Quantum Max Cut on a graph with 8 vertices and 15 edges

On 8 qubits, hᵢⱼ = (1 − SWAPᵢⱼ)/2 projects on a singlet. Bound the top eigenvalue λ of Σ hᵢⱼ over the 15 edges 1–2, 1–3, 1–6, 2–3, 2–6, 3–4, 3–5, 3–7, 3–8, 4–5, 4–6, 5–6, 6–7, 6–8, 7–8.

Bounds are rounded outwards (lower ones down, upper ones up). Percentages come from the printed bounds, and the share of λ that the matching achieves is rounded down.

Any state's score bounds λ from below. A maximum cut, {1,2,4,5,7,8} | {3,6}, misses 1–2, 4–5, 7–8, and scores 12/2 as a product state. Singlets on the matching 1–2, 3–8, 4–5, 6–7 leave 1/4 on the other edges, and score 4 + 11/4 = 6.75.

From above, a star of d edges has Σh ≤ (d+1)/2, so the positive parts of 2⟨h⟩ − 1 form a fractional matching. Its dual, yᵢ + yⱼ ≥ 1 with y = 1/2 on every vertex, gives λ ≤ (15 + 4)/2 = 9.5.

Squares of Hermitian operators are nonnegative, and expand by h² = h and {hᵢⱼ, hᵢₖ} = (hᵢⱼ + hᵢₖ − hⱼₖ)/2. Images are under the 96 symmetries generated by (7 8), (4 5), (4 7)(5 8), (3 6), (1 2) and (1 4)(2 5).
  (10 − 3(h₁₃ + h₂₃ + h₃₄ + h₃₅ + h₃₇ + h₃₈))² ≤ 100 − 28.5(h₁₃ + h₂₃ + h₃₄ + h₃₅ + h₃₇ + h₃₈) − 4.5(h₁₂ + h₄₅ + h₇₈) (non-edges dropped), weight 4, 2 images
  (3 − 2(h₁₂ + h₁₃ + h₂₃))² = 9 − 6(h₁₂ + h₁₃ + h₂₃), weight 13, 6 images
The weighted sum is ≥ 0, with constant 2×4×100 + 6×13×9 = 1502. Dropping non-edges, each coefficient of −h should reach 192:
  1–2, 4–5, 7–8: 2×4×4.5 + 2×13×6 = 192
  12 edges like 1–3: 4×28.5 + 13×6 = 192
So λ ≤ 1502/192 < 7.8230.

Diagonalization certifies 6.9999 ≤ λ ≤ 7.0001. Measured from the lower end, the stars are 36% off and these squares 12%. At level k of a hierarchy, a semidefinite program finds the best sum of squares of degree-k polynomials in Paulis or swaps:
  Pauli level 1 (4 moments): λ ≤ 10.5001, 50% off
  swap level 1 (15 moments): λ ≤ 7.3407, 4.9% off
  Pauli level 2 (15 moments): λ ≤ 7.1770, 2.5% off
  swap level 1 plus products of two edges (28 moments): λ ≤ 7.0056, 0.081% off

Uncertified ⟨h⟩ at swap level 1 (in brackets, one of several top eigenstates, symmetrized), for one edge of each symmetry class: 0.48 (0.67) on 1–2, 0.49 (0.42) on 1–3.

Total spin 4 scores 0. For each lower total spin S, the top eigenvalue, and its bound from swap level 1 with ⟨hS²⟩ = S(S+1)⟨h⟩ imposed:
  S = 3, irrep [7,1], dimension 8 − 1 = 7: 4; bound 4.001
  S = 2, irrep [6,2], dimension 28 − 8 = 20: 7; bound 7.001
  S = 1, irrep [5,3], dimension 56 − 28 = 28: 7; bound 7.123
  S = 0, irrep [4,4], dimension 70 − 56 = 14: 7; bound 7.001
Only S = 0, 1 and 2 have bounds reaching λ.

By the printed squares alone, the matching achieves 6.75/7.8230 ≥ 86.2% of λ.